A sum of squares for the Ising model in a tilted field on an infinite comb

Each site has a spin ½ with Pauli matrices X, Y, Z, and a string is a product of these. H is the sum of h over all shifts of the site numbers by multiples of 2. Enclose the ground-state energy per cell, e₀, for
  (a) h = −Z₁Z₂ − Z₁Z₃ − X₁ − X₂ − 2Z₁ − Z₂
  (b) h = −Z₁Z₂ − 3Z₁Z₃ − X₁ − X₂ − 2Z₁ − Z₂
  (c) h = −3Z₁Z₂ − Z₁Z₃ − 5X₁ − 5X₂ − 2Z₁ − Z₂

Bounds are rounded outwards (lower ones down, upper ones up). Unless stated otherwise, percentages come from the rounded numbers as printed.

(a) Giving each term its own lowest eigenvalue, e₀ ≥ −7. The aim is to write the energy as a constant plus squares A†A, whose means cannot be negative. H is unchanged by shifts. Average the ground state over them, and write ≃ between operators that then have equal means. In A†A, two strings with real coefficients leave a cross term only if they commute, and a relative factor i reverses that. Take
  A₁ = 2 − Z₁Z₂ − X₂ − Z₂
    A₁² = 7 − 4Z₁Z₂ − 4X₂ − 4Z₂ + 2Z₁
  A₂ = 3 − 4Z₁ + Z₃ + iY₁
    A₂†A₂ = 27 − 24Z₁ + 6Z₃ − 8Z₁Z₃ − 8X₁ ≃ 27 − 18Z₁ − 8Z₁Z₃ − 8X₁
Let W = 2A₁² + A₂†A₂, and compare it with the energy term by term:
operator | coefficient in W | in 8h
Z₁Z₂ | 2·(−4) = −8 | −8
Z₁Z₃ | −8 | −8
X₁ | −8 | −8
X₂ | 2·(−4) = −8 | −8
Z₁ | 2·2 − 18 = −14 | −16
Z₂ | 2·(−4) = −8 | −8
1 | 2·7 + 27 = 41 | 0
So 8h ≃ W − 41 − 2Z₁. As ⟨W⟩ ≥ 0 and no string's mean exceeds 1 in size, e₀ ≥ (−41 − 2)/8 = −43/8 = −5.375.

For an upper bound, take these blocks side by side (unnormalized, with Z = 1 on ↑), repeated every two sites:
  7|↑⟩ + |↓⟩ on site 1, with ⟨X₁⟩ = 7/25, ⟨Z₁⟩ = 24/25
  4|↑⟩ + |↓⟩ on site 2, with ⟨X₂⟩ = 8/17, ⟨Z₂⟩ = 15/17
A term's mean is the product of its parts' means in the blocks. This gives ⟨h⟩ = −(24/25)·(15/17) − (24/25)·(24/25) − 7/25 − 8/17 − 2·(24/25) − 15/17 = −5.3216.

Hence −5.375 ≤ e₀ ≤ −5.3216, a gap of 1.0% of the trial energy's depth below the spectrum's mean (at 0). A ring of 12 sites gives −5.338 (uncertified). Of the unrounded lower bound's slack in that ring, in shares rounded to add up, the squares in turn hold 57%, 29%, and the leftover terms 14%.

(b) Term by term, e₀ ≥ −9. Average as before. Take
  A₁ = 6 − 3Z₁Z₃ − X₃ − 3Z₃
    A₁² = 55 − 36Z₁Z₃ − 12X₃ − 36Z₃ + 18Z₁ ≃ 55 − 36Z₁Z₃ − 12X₁ − 18Z₁
  A₂ = 2 − Z₁Z₂ − X₂ − Z₂
    A₂² = 7 − 4Z₁Z₂ − 4X₂ − 4Z₂ + 2Z₁
Let W = A₁² + 3A₂²:
operator | in W | in 12h
Z₁Z₂ | 3·(−4) = −12 | −12
Z₁Z₃ | −36 | −36
X₁ | −12 | −12
X₂ | 3·(−4) = −12 | −12
Z₁ | −18 + 3·2 = −12 | −24
Z₂ | 3·(−4) = −12 | −12
1 | 55 + 3·7 = 76 | 0
So 12h ≃ W − 76 − 12Z₁. Thus e₀ ≥ (−76 − 12)/12 = −22/3 ≥ −7.3334.

For an upper bound, take the state, repeated every two sites:
  4|↑↑⟩ + |↑↓⟩ on sites 1 and 2, with ⟨X₁⟩ = 0, ⟨Z₁⟩ = 1, ⟨X₂⟩ = 8/17, ⟨Z₂⟩ = ⟨Z₁Z₂⟩ = 15/17
This gives ⟨h⟩ = −15/17 − 3 − 8/17 − 2 − 15/17 = −123/17 ≤ −7.2352.

Hence −7.3334 ≤ e₀ ≤ −7.2352, a gap of 1.4% of the trial energy's depth below the spectrum's mean (at 0). A ring of 12 sites gives −7.292. The squares hold 45%, 39%, and the leftover terms 16%.

(c) Term by term, e₀ ≥ −17. Average as before. Take
  A₁ = 3 + Z₁ − 6Z₃ + Z₄ + 5iY₃
    A₁†A₁ = 72 + 6Z₁ − 36Z₃ + 6Z₄ − 12Z₁Z₃ + 2Z₁Z₄ − 12Z₃Z₄ − 60X₃ ≃ 72 − 30Z₁ + 6Z₂ − 12Z₁Z₃ + 2Z₁Z₄ − 12Z₁Z₂ − 60X₁
  A₂ = 12 − 4Z₁Z₂ − 10X₂ − 3Z₂
    A₂² = 269 − 96Z₁Z₂ − 240X₂ − 72Z₂ + 24Z₁
Let W = 4A₁†A₁ + A₂²:
operator | in W | in 48h
Z₁Z₂ | 4·(−12) − 96 = −144 | −144
Z₁Z₃ | 4·(−12) = −48 | −48
X₁ | 4·(−60) = −240 | −240
X₂ | −240 | −240
Z₁ | 4·(−30) + 24 = −96 | −96
Z₂ | 4·6 − 72 = −48 | −48
Z₁Z₄ | 4·2 = 8 | 0
1 | 4·72 + 269 = 557 | 0
So 48h ≃ W − 557 − 8Z₁Z₄. Thus e₀ ≥ (−557 − 8)/48 = −565/48 ≥ −11.7709.

For an upper bound, take the state, repeated every two sites:
  5|↑↑⟩ + 3|↑↓⟩ + 2|↓↑⟩ + 2|↓↓⟩ on sites 1 and 2, with ⟨X₁⟩ = 16/21, ⟨Z₁⟩ = 13/21, ⟨X₂⟩ = 19/21, ⟨Z₂⟩ = ⟨Z₁Z₂⟩ = 8/21
This gives ⟨h⟩ = −3·(8/21) − (13/21)·(13/21) − 5·(16/21) − 5·(19/21) − 2·(13/21) − 8/21 = −5062/441 ≤ −11.4784.

Hence −11.7709 ≤ e₀ ≤ −11.4784, a gap of 2.5% of the trial energy's depth below the spectrum's mean (at 0). A ring of 12 sites gives −11.523. The squares hold 39%, 15%, and the leftover terms 46%.